Casimir bounds for a Heisenberg magnet on a graph of six sites and nine bonds

Site i has spin sᵢ and spin vector Sᵢ (ħ = 1). Enclose the lowest eigenvalue E₀ of
  (a) H = S₁·S₂ + S₁·S₃ + S₂·S₄ + 2S₃·S₄ + S₃·S₅ + S₃·S₆ + S₄·S₅ + S₄·S₆ + S₅·S₆, with spin 1 on sites 1, 2, 5 and 6; 1/2 on sites 3 and 4
  (b) H = S₁·S₂ + S₁·S₃ + S₂·S₄ + S₃·S₄ + S₃·S₅ + S₃·S₆ + S₄·S₅ + S₄·S₆ + S₅·S₆, with all spins 1/2
  (c) H = 3S₁·S₂ + 2S₁·S₃ + 2S₂·S₄ + 3S₃·S₄ + S₃·S₅ + S₃·S₆ + S₄·S₅ + S₄·S₆ + 3S₅·S₆, with all spins 1

Bounds are rounded outwards (lower ones down, upper ones up). Percentages come from the rounded numbers as printed.

(a) Giving each term its own lowest eigenvalue, E₀ ≥ −23/2. Larger blocks can do better, and the addition of angular momenta solves some of them.

If the spins of two groups of sites add up to p ≥ q, the scalar product of their spin vectors is at least −q(p + 1). Allowing stars (a site with some of its neighbours), write H as the sum of the left sides in
  S₁·S₂ ≥ −1·2 = −2
  S₅·S₆ ≥ −2
  S₃·(S₁ + S₄ + S₅ + S₆) ≥ −(1/2)·(9/2) = −9/4
  S₄·(S₂ + S₃ + S₅ + S₆) ≥ −9/4
The shared terms add up: 1 + 1 = 2 for S₃·S₄. So E₀ ≥ −17/2 = −8.5.

Over all pairs of a group with total spin S, Σ Sᵢ·Sⱼ = [S(S+1) − Σ sᵢ(sᵢ+1)]/2. Allowing fully connected groups, write H as the sum of the left sides in
  S₁·(S₂ + S₃) ≥ −1·(5/2) = −5/2
  S₄·(S₂ + S₃) ≥ −(1/2)·(5/2) = −5/4
  S₃·S₄ + S₃·S₅ + S₃·S₆ + S₄·S₅ + S₄·S₆ + S₅·S₆ ≥ (0 − 2·(3/4) − 2·2)/2 = −11/4
Here 1 + 1 = 2 for S₃·S₄. So E₀ ≥ −13/2 = −6.5. Allowing bipartite blocks (two groups with every bond between them) gains nothing.

For an upper bound, take the state with
  S₂ + S₃ (spin 3/2) and S₁ + S₄ (spin 3/2) coupled to spin 0, with scalar product −15/4
  the singlet S₅·S₆ = −2
In a group of sites at its largest spin p, Sᵢ acts as sᵢ/p times the group's spin, and an inner bond gives sᵢsⱼ. A bond between separate factors of the state gives ⟨Sᵢᶻ⟩⟨Sⱼᶻ⟩. This gives ⟨H⟩ = −5/3 − 5/6 − 5/6 + 2·(−5/12) − 2 = −37/6 ≤ −6.1666.

Hence −6.5 ≤ E₀ ≤ −6.1666, a gap of 5.4% of the trial energy's depth below the spectrum's mean (at 0). Numerically (uncertified) E₀ ≈ −6.2321, so the lower bound has 80% of the slack.

(b) Term by term, E₀ ≥ −27/4.

Allowing stars, write H as the sum of the left sides in
  (1/2)S₁·(S₂ + S₃) ≥ −(1/2)·(1/2)·2 = −1/2
  (1/2)S₂·(S₁ + S₄) ≥ −1/2
  (1/2)S₃·(S₁ + S₄ + S₅ + S₆) ≥ −(1/2)·(1/2)·3 = −3/4
  (1/2)S₄·(S₂ + S₃ + S₅ + S₆) ≥ −3/4
  (1/2)S₅·(S₃ + S₄ + S₆) ≥ −(1/2)·(1/2)·(5/2) = −5/8
  (1/2)S₆·(S₃ + S₄ + S₅) ≥ −5/8
Here 1/2 + 1/2 = 1 for S₁·S₂, S₁·S₃, S₂·S₄, S₃·S₄, S₃·S₅, S₃·S₆, S₄·S₅, S₄·S₆, S₅·S₆. So E₀ ≥ −15/4 = −3.75.

Allowing fully connected groups, write H as the sum of the left sides in
  S₂·S₄ ≥ −(1/2)·(3/2) = −3/4
  S₁·(S₂ + S₃) ≥ −(1/2)·2 = −1
  S₃·S₄ + S₃·S₅ + S₃·S₆ + S₄·S₅ + S₄·S₆ + S₅·S₆ ≥ (0 − 4·(3/4))/2 = −3/2
So E₀ ≥ −13/4 = −3.25. Allowing bipartite blocks gains nothing.

For an upper bound, take the state with
  S₁ + S₄ (spin 1) and S₂ + S₃ (spin 1) coupled to spin 0, with scalar product −2
  the singlet S₅·S₆ = −3/4
This gives ⟨H⟩ = −1/2 − 1/2 − 1/2 − 1/2 − 3/4 = −11/4 = −2.75.

Hence −3.25 ≤ E₀ ≤ −2.75, a gap of 18% of the trial energy's depth below the spectrum's mean (at 0). Numerically E₀ ≈ −2.7500, so the lower bound has all of the slack.

(c) Term by term, E₀ ≥ −34.

Allowing stars, write H as the sum of the left sides in
  S₁·S₂ ≥ −2
  S₃·S₄ ≥ −2
  3S₅·S₆ ≥ −3·1·2 = −6
  S₁·(S₂ + S₃) ≥ −1·3 = −3
  S₂·(S₁ + S₄) ≥ −3
  S₃·(S₁ + S₄ + S₅ + S₆) ≥ −1·5 = −5
  S₄·(S₂ + S₃ + S₅ + S₆) ≥ −5
Here 1 + 1 + 1 = 3 for S₁·S₂, S₃·S₄; 1 + 1 = 2 for S₁·S₃, S₂·S₄. So E₀ ≥ −26.

Allowing fully connected groups, write H as the sum of the left sides in
  S₁·S₂ ≥ −2
  2S₅·S₆ ≥ −2·1·2 = −4
  2S₁·(S₂ + S₃) ≥ −2·1·3 = −6
  2S₄·(S₂ + S₃) ≥ −6
  S₃·S₄ + S₃·S₅ + S₃·S₆ + S₄·S₅ + S₄·S₆ + S₅·S₆ ≥ (0 − 4·2)/2 = −4
Here 1 + 2 = 3 for S₁·S₂; 2 + 1 = 3 for S₅·S₆, S₃·S₄. So E₀ ≥ −22. Allowing bipartite blocks gains nothing.

For an upper bound, take the state with
  S₂ + S₃ (spin 2) and S₁ + S₄ (spin 2) coupled to spin 0, with scalar product −6
  the singlet S₅·S₆ = −2
This gives ⟨H⟩ = 3·(−3/2) + 2·(−3/2) + 2·(−3/2) + 3·(−3/2) + 3·(−2) = −21.

Hence −22 ≤ E₀ ≤ −21, a gap of 4.8% of the trial energy's depth below the spectrum's mean (at 0). Numerically E₀ ≈ −21.1698, so the lower bound has 83% of the slack.